A two-electron InN quantum dot in a magnetic field

Two electrons move in a continuous plane with ħω₀ = 1 meV of parabolic confinement and a perpendicular field of 1 T. InN is modelled by one band with m* = 0.07, dielectric constant 15 and |g*| = 1.7, taking 1 hartree = 27211.4 meV and μ_B = 0.057884 meV/T as exact. Is the ground state a singlet or a triplet?

Bounds on ε, on energies and on the fields at which levels change order are rounded outwards (lower ones down, upper ones up). Percentages come from the printed bounds.

In meV, ½ħω_c = 0.057884 × 1/0.07 = 0.826914, ħω = √(1² + 0.826914²) = 1.29761, and the effective hartree is 27211.4 × 0.07/15² = 8.46577. So the relative motion is p² + r²/4 + λ/r with λ = √(8.46577/1.29761) = 2.55424. If λ/r raises its lowest level of angular momentum m by ε, the energy is 1.29761(2 + m + ε) − 0.826914m, less 1.7 × 0.057884 × 1 = 0.098403 for the triplets of odd m. Only m ≥ 0 can win.

In the free state, Bazley gives ε ≥ min(λ/⟨r⟩, 2), and first order ε ≤ λ⟨r⟩/(2m + 1). The tangent 1/r ≥ 3/2a − r²/2a³ leaves an oscillator.
m | ⟨r⟩ | Bazley | a | tangent | first order
0 | √(π/2) | 2.000 | 1.9 | 2.0165 + 1(√0.2552 − 1), so 1.521 | 3.202
1 | (3/2)√(π/2) | 1.358 | 2.3 | 1.6658 + 2(√0.5801 − 1), so 1.189 | 1.601
2 | (15/8)√(π/2) | 1.086 | 2.7 | 1.4190 + 3(√0.7405 − 1), so 1.000 | 1.201

Now let f be that state times n powers of r. Rayleigh–Ritz gives upper bounds, and the inner projection λ/r ≥ λ|g⟩⟨g|r|g⟩⁻¹⟨g|, on the functions g = (free Hamiltonian − energy)f, gives lower ones.
m | at λ = 0 | simple bounds | n = 8
0 | 2.595 | [5.190, 6.751] | [5.27137, 5.27138]
1 | 2.968 | [4.729, 5.045] | [4.81791, 4.81792]
2 | 3.537 | [4.945, 5.096] | [5.00916, 5.00917]
The tangent at a = 3 puts m = 3 above 5.049 even with the Zeeman term, and rises by about 0.34 for each further m. So the ground state is the m = 1 triplet, with the m = 2 singlet 0.19124 to 0.19126 meV higher. Of the listed m, the simple bounds would leave m = 1 and 2 open.

The first five m have these energies at other fields, where a higher m may lie lower.
B (T) | ħω | λ | m = 0 | m = 1 | m = 2 | m = 3 | m = 4
0 | √(1 + 0²) = 1.000 | 2.910 | [4.267, 4.268] | [4.602, 4.603] | [5.283, 5.284] | [6.096, 6.097] | [6.970, 6.971]
0.25 | √(1 + 0.20673²) = 1.0211 | 2.879 | [4.340, 4.341] | [4.453, 4.454] | [4.968, 4.969] | [5.568, 5.569] | [6.281, 6.282]
0.5 | √(1 + 0.4135²) = 1.082 | 2.797 | [4.548, 4.549] | [4.457, 4.458] | [4.839, 4.840] | [5.262, 5.263] | [5.849, 5.850]
1.5 | √(1 + 1.240²) = 1.593 | 2.305 | [6.233, 6.234] | [5.462, 5.463] | [5.532, 5.533] | [5.491, 5.492] | [5.830, 5.831]
2 | √(1 + 1.654²) = 1.933 | 2.093 | [7.305, 7.306] | [6.247, 6.248] | [6.237, 6.238] | [6.044, 6.045] | [6.339, 6.340]
3 | √(1 + 2.481²) = 2.675 | 1.779 | [9.562, 9.563] | [7.990, 7.991] | [7.886, 7.887] | [7.455, 7.456] | [7.729, 7.730]

These selected pairs of levels provably change order:
m | n | between (T) | width/upper end | time
0 and 1 | 2 | 0.31 and 0.64 | 52% | 0.35 s
0 and 1 | 3 | 0.38582 and 0.38611 | 0.075% | 0.27 s
0 and 1 | 4 | 0.38592 and 0.38594 | 0.0052% | 0.25 s
1 and 3 | 8 | 1.55594 and 1.55595 | 0.00064% | 0.25 s
1 and 2 | 8 | 1.92367 and 1.92368 | 0.00052% | 0.24 s